Ground-state bootstrap of coupled anharmonic modes

On the whole of ℝ², with ħ = 1, H = ½(p_x² + p_y²) + V and
  V = 0.5x² + x⁴ + 0.5y² + y⁴ − 0.1xy − 0.1xy³.
Bound the ground energy E₀ on both sides.

Bounds, including derived ones, are rounded outwards (lower ones down, upper ones up). Widths and growth factors come from the printed numbers, and keep two significant digits.

The ground state is invariant under (x, y) → (−x, −y). The partial derivatives of V are
  V_x = 4x³ − 0.1y³ + x − 0.1y
  V_y = −0.3xy² + 4y³ − 0.1x + y
Stationarity, ⟨[H, O]⟩ = 0, gives
  O = xp_x: ⟨p_x²⟩ = 4⟨x⁴⟩ − 0.1⟨xy³⟩ + ⟨x²⟩ − 0.1⟨xy⟩
  O = yp_y: ⟨p_y²⟩ = −0.3⟨xy³⟩ + 4⟨y⁴⟩ − 0.1⟨xy⟩ + ⟨y²⟩
  O = xp_y − yp_x: −4⟨x³y⟩ − 0.3⟨x²y²⟩ + 4⟨xy³⟩ + 0.1⟨y⁴⟩ − 0.1⟨x²⟩ + 0.1⟨y²⟩ = 0
So E₀ = ⟨ε⟩, with ε = 3x⁴ − 0.3xy³ + 3y⁴ + x² − 0.2xy + y².

Every state has ⟨O†O⟩ ≥ 0, and the ground state also has ⟨O†[H, O]⟩ ≥ 0, as O cannot lower its energy. For O = ∂_x + W, with a polynomial W, these are ⟨P⟩ ≥ 0 and ⟨N⟩ ≥ 0, where
  P = xV_x + W² − W_x, N = ½V_xx − 2WV_x + 0.5|∇W|², and likewise in the other variables.

From below:
  O = ∂_x + 1.5x: P₁ = 4x⁴ − 0.1xy³ + 3.25x² − 0.1xy − 1.5
  O = ∂_y + 1.5y: P₂ = −0.3xy³ + 4y⁴ − 0.1xy + 3.25y² − 1.5
  ε − 0.5P₁ − 0.5P₂ = x⁴ − 0.1xy³ + y⁴ − 0.625x² − 0.1xy − 0.625y² + 1.5
This equals 1.25 + vᵀGv, where the positive pivots of G's Gaussian elimination show that it is a sum of squares:
  v = (y², xy, x², 1), G = [1, −0.05, −0.1, −0.3125; −0.05, 0.2, 0, −0.05; −0.1, 0, 1, −0.3125; −0.3125, −0.05, −0.3125, 0.25], pivots ≈ 1.0, 0.20, 0.99, 0.010
Hence E₀ ≥ 1.25.

From above:
  O = ∂_x + 2.5x: N₃ = −20x⁴ + 0.5xy³ + x² + 0.5xy + 3.625
  O = ∂_y + 2.5y: N₄ = 1.5xy³ − 20y⁴ + 0.2xy + y² + 3.625
  −ε − 0.2N₃ − 0.2N₄ = x⁴ − 0.1xy³ + y⁴ − 1.2x² + 0.06xy − 1.2y² − 1.45
This equals −2.2 + vᵀGv:
  v = (y², xy, x², 1), G = [1, −0.05, −0.01, −0.6; −0.05, 0.02, 0, 0.03; −0.01, 0, 1, −0.6; −0.6, 0.03, −0.6, 0.75], pivots ≈ 1.0, 0.018, 1.0, 0.023
Hence E₀ ≤ 2.2.

Give weight 1 to x and y and weight 2 to each momentum. Both conditions, for all O up to a total weight, and stationarity, for products of two such O, form a semidefinite program in the moments. Its least and greatest ⟨H⟩ bound E₀, and its duals are checked exactly. The width between the bounds is relative to the zero-point energy, E₀ − min V ≈ 1.61.

constraints | free moments | lower | upper | width | seconds
⟨V⟩ with position moments only | 8 | −0.0001 | none | — | 0.02
weight 2, without ⟨O†[H, O]⟩ ≥ 0 | 7 | 1.30 | none | — | 0.02
weight 2 (8 operators) | 7 | 1.30 | 2.13 | 0.52 | 0.03
weight 3 (16 operators) | 15 | 1.6048 | 1.636 | 0.019 | 0.06
weight 4 (30 operators) | 24 | 1.6070223 | 1.60741 | 2.4×10⁻⁴ | 0.2
weight 5 (50 operators) | 39 | 1.60703046 | 1.60703081 | 2.2×10⁻⁷ | 0.6

Trial states give E₀ ≤ 1.60755 (Hartree product) and E₀ ≤ 1.60703048 (44 oscillator states a variable). The bootstrap's upper bound passes the first at weight 4.

With constraints left out at weight 4, each bound's distance from the opposite end of the best interval, [1.60703046, 1.60703048], grows by the factor in brackets:

restriction | lower | upper
momenta appear in no product | 1.6006 (×790) | 2.13 (×1400)
no product of two momenta | 1.606962 (×8.4) | 1.60741 (×1.0)
no O above weight 2 mixes variables | 1.606931 (×12) | 1.6095 (×6.5)
⟨O†O⟩ only without momenta | 1.32 (×35000) | 1.674 (×180)
no O of weight 4 acts on x | 1.6059 (×140) | 1.622 (×39)

The same constraints bound other means. The further columns are uncertified.

mean of | certified at weight 4 | a loose optimum at weight 2, without ⟨O†[H, O]⟩ ≥ 0 | Hartree product state
x² | [0.25696, 0.25734] | 0.3291 | 0.26
y² | [0.25703, 0.25741] | 0.33 | 0.26
xy | [0.00574, 0.00587] | 0.0095 | 0 within 10⁻⁴
x⁴ | [0.18239, 0.18258] | 0.1083 | 0.18
p_x² | [0.98590, 0.98627] | 0.76 | 0.99

The loose optimum has ⟨x⁴⟩/⟨x²⟩² = 1.00, as if |x| took a single value, while the true ratio is in [2.754, 2.766]. The covariance of x and y is in [0.00574, 0.00587], so they are correlated. The variance of x is at least 0.256, so the dipole sum rule makes its polarizability at least 4 × 0.256² ≥ 0.262.